Power iteration with two-sided bounds for the three-state quantum Potts model on an open chain of three sites

The bonds ⟨ij⟩ are 1–2, 2–3. Each site has one of three colours. A bond with equal colours has energy J, and each change of one site's colour has amplitude −h. Enclose the lowest eigenvalue E₀ for
  (a) J = −1; h = 2
  (b) J = 3; h = 1
  (c) J = 2; h = 1

Bounds are rounded outwards (lower ones down, upper ones up). Percentages come from the rounded numbers as printed.

(a) No off-diagonal element is positive, so by Perron–Frobenius some ground state is nonnegative and has every symmetry. Up to the site permutation (1 3), and renaming the colours, the amplitudes (with their weights) are ψ₁ on AAA (3), ψ₂ on AAB (12), ψ₃ on ABA (6), ψ₄ on ABC (6). The weight w counts the configurations that share an amplitude. H is symmetric for the squared norm Σ wψ², and ⟨H⟩ = Σ wψ(Hψ)/Σ wψ². On the amplitudes, H acts as
  (Hψ)₁ = −2ψ₁ − 8ψ₂ − 4ψ₃
  (Hψ)₂ = −2ψ₁ − 5ψ₂ − 2ψ₃ − 4ψ₄
  (Hψ)₃ = −2ψ₁ − 4ψ₂ − 2ψ₃ − 4ψ₄
  (Hψ)₄ = −8ψ₂ − 4ψ₃

For any positive ψ, E₀ lies between the least and the greatest ratio Hψ/ψ (Collatz–Wielandt), taken entry by entry. A well-chosen constant minus H amplifies the ground state. Apply −H repeatedly, removing common factors. Each row gives valid bounds, rounded outwards, with the first entry that sets each, and the best are kept:
ψ | Hψ | least ratio | greatest ratio
(1, 1, 1, 1) | (−14, −13, −12, −12) | −14.0000 (ψ₁) | −12.0000 (ψ₃)
(14, 13, 12, 12) | (−180, −165, −152, −152) | −12.8572 (ψ₁) | −12.6666 (ψ₃)
(180, 165, 152, 152) | (−2288, −2097, −1932, −1928) | −12.7112 (ψ₁) | −12.6842 (ψ₄)
The last ψ has ⟨H⟩ = (−1235520 − 4152060 − 1761984 − 1758336)/(97200 + 326700 + 138624 + 138624) ≤ −12.7047.

Hence −12.7112 ≤ E₀ ≤ −12.7047, a gap of 0.061% of the trial energy's depth below the best unsymmetrized configuration (at −2). Numerically (uncertified) E₀ ≈ −12.70474, so the lower bound has over 99% of the slack.

(b) Now
  (Hψ)₁ = 6ψ₁ − 4ψ₂ − 2ψ₃
  (Hψ)₂ = −ψ₁ + ψ₂ − ψ₃ − 2ψ₄
  (Hψ)₃ = −ψ₁ − 2ψ₂ − ψ₃ − 2ψ₄
  (Hψ)₄ = −4ψ₂ − 2ψ₃

Apply 5 − H repeatedly:
ψ | Hψ | least ratio | greatest ratio
(1, 1, 1, 1) | (0, −3, −6, −6) | −6.0000 (ψ₃) | 0.0000 (ψ₁)
(5, 8, 11, 11) | (−24, −30, −54, −54) | −4.9091 (ψ₃) | −3.7500 (ψ₂)
(49, 70, 109, 109) | (−204, −306, −516, −498) | −4.7340 (ψ₃) | −4.1632 (ψ₁)
The last ψ has ⟨H⟩ = (−29988 − 257040 − 337464 − 325692)/(7203 + 58800 + 71286 + 71286) ≤ −4.5555.

Hence −4.7340 ≤ E₀ ≤ −4.5555, a gap of 3.9% of the trial energy's depth below the best unsymmetrized configuration (at 0). Numerically E₀ ≈ −4.5597, so the lower bound has 98% of the slack.

(c) Now
  (Hψ)₁ = 4ψ₁ − 4ψ₂ − 2ψ₃
  (Hψ)₂ = −ψ₁ − ψ₃ − 2ψ₄
  (Hψ)₃ = −ψ₁ − 2ψ₂ − ψ₃ − 2ψ₄
  (Hψ)₄ = −4ψ₂ − 2ψ₃

Apply 4 − H repeatedly:
ψ | Hψ | least ratio | greatest ratio
(1, 1, 1, 1) | (−2, −4, −6, −6) | −6.0000 (ψ₃) | −2.0000 (ψ₁)
(3, 4, 5, 5) | (−14, −18, −26, −26) | −5.2000 (ψ₃) | −4.5000 (ψ₂)
(13, 17, 23, 23) | (−62, −82, −116, −114) | −5.0435 (ψ₃) | −4.7692 (ψ₁)
(57, 75, 104, 103) | (−280, −367, −517, −508) | −4.9712 (ψ₃) | −4.8933 (ψ₂)
(508, 667, 933, 920) | (−2502, −3281, −4615, −4534) | −4.9465 (ψ₃) | −4.9190 (ψ₂)
The last ψ has ⟨H⟩ = −80936622/16414194 ≤ −4.9308.

Hence −4.9465 ≤ E₀ ≤ −4.9308, a gap of 0.32% of the trial energy's depth below the best unsymmetrized configuration (at 0). Numerically E₀ ≈ −4.9309, so the lower bound has over 99% of the slack.